Frustrating spins 7/2 on an edge-capped square

All 5 sites have spin s = 7/2. H = Σ J Sᵢ·Sⱼ over 6 bonds:
J = 2 on 1–2, 1–4, 2–3, 3–4
J = 1 on 2–5
J = x on 1–5
As x rises from 0, bound the first point x* at which the ground state's total spin changes.

Bounds are rounded outwards (lower ones down, upper ones up), and the intercepts and slopes of the states' lines are rounded up. Percentages come from the printed bounds.

Write H = A + xB. For x ≤ 0, Lieb–Mattis applies to the sublattices {1,3,5} and {2,4}, of spins 3×7/2 = 21/2 and 2×7/2 = 7, so S = 7/2. Let E be the lowest energy with S = 7/2, and F that of the other 17 sectors. Certified diagonalization (<0.1 s) gives, at x = 0:
S | multiplets | energy ≥ | slope ⟨B⟩ ≤
1/2 | 80 | −104.611 | −2.787
3/2 | 154 | −110.966 | 0.812
5/2 | 216 | −116.720 | 5.674
7/2 | 260 | −122.263 | 11.470
9/2 | 280 | −117.199 | 10.694
11/2 | 280 | −110.690 | 10.002
13/2 | 264 | −102.595 | 9.477
The 11 sectors left out have energy ≥ −92.794.

Split B into solvable pieces:
  S₁·S₅ ≥ −(7/2)×(7/2 + 1) = −15.75
So B ≥ −15.75. By Weyl, F ≥ −117.199 − 15.75x while E's state at x = 0 gives E ≤ −122.262 + 11.47x, so x* ≥ 5.063/27.22 ≥ 0.186.

E and F are concave, so they lie above their chords and below their states' lines ⟨A⟩ + x⟨B⟩. The spin holds while one of E's lines is under F's chords, and has changed once one of F's lines is under E's chords. A coarse scan first finds the spin changed at x = 1, so start there.
x = 1: E ≥ −113.286 with line −111.877 − 1.408x, and F ≥ −113.983 (S = 5/2) with line −111.121 − 2.861x.
  −122.262 + 11.47x minus F's chord is −5.063 at 0 and 3.191 at 1, so x* ≥ 1×5.063/8.254 ≥ 0.61.
  −111.121 − 2.861x minus E's chord is 11.142 at 0 and −0.696 at 1, so x* ≤ 1×11.142/11.838 ≤ 0.95.
x = 0.8: E ≥ −113.99 with line −119.709 + 7.15x, and F ≥ −113.76 (S = 5/2) with line −114.147 + 0.486x.
  [0, 0.8] is safe: at worst, at 0.8, −113.989 < −113.760.
  −119.709 + 7.15x minus F's chord is −0.229 at 0.8 and 1.424 at 1, so x* ≥ 0.8 + 0.2×0.229/1.653 ≥ 0.827.
  −114.147 + 0.486x minus E's chord is 0.2318 at 0.8 and −0.375 at 1, so x* ≤ 0.8 + 0.2×0.2318/0.6068 ≤ 0.877.
x = 0.9: E ≥ −113.421 with line −116.914 + 3.883x, and F ≥ −113.787 (S = 5/2) with line −112.818 − 1.076x.
  −119.709 + 7.15x minus F's chord is −0.229 at 0.8 and 0.513 at 0.9, so x* ≥ 0.8 + 0.1×0.229/0.742 ≥ 0.830.
  −114.147 + 0.486x minus E's chord is 0.2318 at 0.8 and −0.2886 at 0.9, so x* ≤ 0.8 + 0.1×0.2318/0.5204 ≤ 0.845.
x = 0.84: E ≥ −113.7238 with line −118.8433 + 6.0948x, and F ≥ −113.752 (S = 5/2) with line −113.6663 − 0.1019x.
  −118.8433 + 6.0948x minus F's chord is −0.20746 at 0.8 and 0.028332 at 0.84, so x* ≥ 0.8 + 0.04×0.20746/0.235792 ≥ 0.8351.
  −113.6663 − 0.1019x minus E's chord is 0.24218 at 0.8 and −0.028096 at 0.84, so x* ≤ 0.8 + 0.04×0.24218/0.270276 ≤ 0.8359.

So 0.8351 ≤ x* ≤ 0.8359. The width is 0.096% of the lower end, and Weyl's bound reached 22% of that end. To first order in x, S = 5/2 would cross at (−116.72 + 122.263)/(11.47 − 5.674) ≈ 0.956. Classical spins start to cant near 0.727. Further diagonalization finds a ground state with S = 5/2 at x = 0.838 and 1; S = 7/2 at x = 1.5, 2, 3, 5 and 10.